A ground-state mean from energy bounds: a cluster–Ising model on an open chain of three sites

Each site has a spin ½ with Pauli matrices X, Y, Z, and a string is a product of these. Enclose ⟨O⟩ in any ground state, for
  (a) H = −2X₁Z₂ − 2Z₁X₂Z₃ − 2Z₂X₃ + X₁X₂ + X₂X₃
    O = Z₁X₂Z₃
  (b) H = −X₁Z₂ − Z₁X₂Z₃ − Z₂X₃ + 2Z₁Z₂ + 2Z₂Z₃
    O = X₁Z₂
  (c) H = −2X₁Z₂ − 2Z₁X₂Z₃ − 2Z₂X₃ + Z₁Z₂ + Z₂Z₃
    O = Z₂X₃

Bounds are rounded outwards (lower ones down, upper ones up). Percentages come from the rounded numbers as printed.

(a) For an upper bound, take the state (unnormalized, with Z = 1 on ↑):
  4|↑↑↑⟩ + 3|↑↑↓⟩ + 3|↑↓↑⟩ − 4|↑↓↓⟩ + 3|↓↑↑⟩ + 4|↓↑↓⟩ − 4|↓↓↑⟩ + 3|↓↓↓⟩ on sites 1, 2 and 3, with ⟨X₁X₂⟩ = ⟨X₂X₃⟩ = −7/25, ⟨X₁Z₂⟩ = ⟨Z₂X₃⟩ = ⟨Z₁X₂Z₃⟩ = 24/25
This gives ⟨H⟩ = −2·(24/25) − 2·(24/25) − 2·(24/25) − 7/25 − 7/25 = −6.32.

If K = H + λO has ⟨K⟩ ≥ L in every state, then in a ground state λ⟨O⟩ is at least L minus the trial energy.

For λ = 1, K = −2X₁Z₂ − Z₁X₂Z₃ − 2Z₂X₃ + X₁X₂ + X₂X₃. On any set of mutually anticommuting strings P, Σ⟨P⟩² ≤ 1, because the operator Σ⟨P⟩P has the mean Σ⟨P⟩² and squares to that same number. These inequalities can be added with weights. The weighted sets
  4 × {X₁Z₂, X₁X₂}
  1 × {Z₂X₃, X₁X₂}
  3 × {Z₂X₃, X₂X₃}
  2 × {Z₁X₂Z₃, X₂X₃}
add up to 4⟨X₁Z₂⟩² + 2⟨Z₁X₂Z₃⟩² + 4⟨Z₂X₃⟩² + 5⟨X₁X₂⟩² + 5⟨X₂X₃⟩² ≤ 10. By Cauchy–Schwarz, with each squared coupling divided by its coefficient in that sum,
  ⟨K⟩² ≤ 10·(4/4 + 1/2 + 4/4 + 1/5 + 1/5) = 29,
so ⟨O⟩ ≥ (−√29 + 6.32) ≥ 0.934.

For λ = −1, K = −2X₁Z₂ − 3Z₁X₂Z₃ − 2Z₂X₃ + X₁X₂ + X₂X₃. The weighted sets
  4 × {X₁Z₂, X₁X₂}
  3 × {Z₂X₃, X₁X₂}
  1 × {Z₂X₃, X₂X₃}
  6 × {Z₁X₂Z₃, X₂X₃}
add up to 4⟨X₁Z₂⟩² + 6⟨Z₁X₂Z₃⟩² + 4⟨Z₂X₃⟩² + 7⟨X₁X₂⟩² + 7⟨X₂X₃⟩² ≤ 14. By Cauchy–Schwarz,
  ⟨K⟩² ≤ 14·(4/4 + 9/6 + 4/4 + 1/7 + 1/7) = 53,
so ⟨O⟩ ≤ (√53 − 6.32) ≤ 0.961.

Hence 0.934 ≤ ⟨O⟩ ≤ 0.961, which is 1.4% of [−1, 1]. Numerically (uncertified) ⟨O⟩ ≈ 0.949.

(b) For an upper bound, take the state:
  |↑↑↑⟩ + 2|↑↑↓⟩ + 6|↑↓↑⟩ − 2|↑↓↓⟩ + 2|↓↑↑⟩ + 6|↓↑↓⟩ − 2|↓↓↑⟩ + |↓↓↓⟩ on sites 1, 2 and 3, with ⟨X₁Z₂⟩ = ⟨Z₂X₃⟩ = 28/45, ⟨Z₁Z₂⟩ = ⟨Z₂Z₃⟩ = −7/9, ⟨Z₁X₂Z₃⟩ = 4/9
This gives ⟨H⟩ = −28/45 − 4/9 − 28/45 + 2·(−7/9) + 2·(−7/9) = −24/5 = −4.8.

For λ = 1, K = −Z₁X₂Z₃ − Z₂X₃ + 2Z₁Z₂ + 2Z₂Z₃. The weighted sets
  1 × {Z₁X₂Z₃, Z₁Z₂}
  1 × {Z₂X₃, Z₂Z₃}
add up to ⟨Z₁X₂Z₃⟩² + ⟨Z₂X₃⟩² + ⟨Z₁Z₂⟩² + ⟨Z₂Z₃⟩² ≤ 2. By Cauchy–Schwarz,
  ⟨K⟩² ≤ 2·(1 + 1 + 4 + 4) = 20,
so ⟨O⟩ ≥ (−√20 + 4.8) ≥ 0.327.

For λ = −2, K = −3X₁Z₂ − Z₁X₂Z₃ − Z₂X₃ + 2Z₁Z₂ + 2Z₂Z₃. The weighted sets
  5 × {X₁Z₂, Z₁Z₂}
  2 × {Z₂X₃, Z₂Z₃}
  2 × {Z₁X₂Z₃, Z₂Z₃}
add up to 5⟨X₁Z₂⟩² + 2⟨Z₁X₂Z₃⟩² + 2⟨Z₂X₃⟩² + 5⟨Z₁Z₂⟩² + 4⟨Z₂Z₃⟩² ≤ 9. By Cauchy–Schwarz,
  ⟨K⟩² ≤ 9·(9/5 + 1/2 + 1/2 + 4/5 + 4/4) = 207/5,
so ⟨O⟩ ≤ (√(207/5) − 4.8)/2 ≤ 0.818.

Hence 0.327 ≤ ⟨O⟩ ≤ 0.818, which is 25% of [−1, 1]. Numerically ⟨O⟩ ≈ 0.600.

(c) For an upper bound, take the state:
  3|↑↑↑⟩ + 4|↑↑↓⟩ + 5|↑↓↑⟩ − 4|↑↓↓⟩ + 4|↓↑↑⟩ + 5|↓↑↓⟩ − 4|↓↓↑⟩ + 3|↓↓↓⟩ on sites 1, 2 and 3, with ⟨X₁Z₂⟩ = ⟨Z₂X₃⟩ = 32/33, ⟨Z₁Z₂⟩ = ⟨Z₂Z₃⟩ = −8/33, ⟨Z₁X₂Z₃⟩ = 31/33
This gives ⟨H⟩ = −2·(32/33) − 2·(31/33) − 2·(32/33) − 8/33 − 8/33 = −206/33 ≤ −6.2424.

For λ = 2, K = −2X₁Z₂ − 2Z₁X₂Z₃ + Z₁Z₂ + Z₂Z₃. The weighted sets
  1 × {X₁Z₂, Z₁Z₂}
  1 × {Z₁X₂Z₃, Z₂Z₃}
add up to ⟨X₁Z₂⟩² + ⟨Z₁X₂Z₃⟩² + ⟨Z₁Z₂⟩² + ⟨Z₂Z₃⟩² ≤ 2. By Cauchy–Schwarz,
  ⟨K⟩² ≤ 2·(4 + 4 + 1 + 1) = 20,
so ⟨O⟩ ≥ (−√20 + 6.2424)/2 ≥ 0.885.

For λ = −4, K = −2X₁Z₂ − 2Z₁X₂Z₃ − 6Z₂X₃ + Z₁Z₂ + Z₂Z₃. The weighted sets
  1 × {X₁Z₂, Z₁Z₂}
  1 × {Z₁X₂Z₃, Z₁Z₂}
  3 × {Z₂X₃, Z₂Z₃}
add up to ⟨X₁Z₂⟩² + ⟨Z₁X₂Z₃⟩² + 3⟨Z₂X₃⟩² + 2⟨Z₁Z₂⟩² + 3⟨Z₂Z₃⟩² ≤ 5. By Cauchy–Schwarz,
  ⟨K⟩² ≤ 5·(4 + 4 + 36/3 + 1/2 + 1/3) = 625/6,
so ⟨O⟩ ≤ (√(625/6) − 6.2424)/4 ≤ 0.991.

Hence 0.885 ≤ ⟨O⟩ ≤ 0.991, which is 5.3% of [−1, 1]. Numerically ⟨O⟩ ≈ 0.968.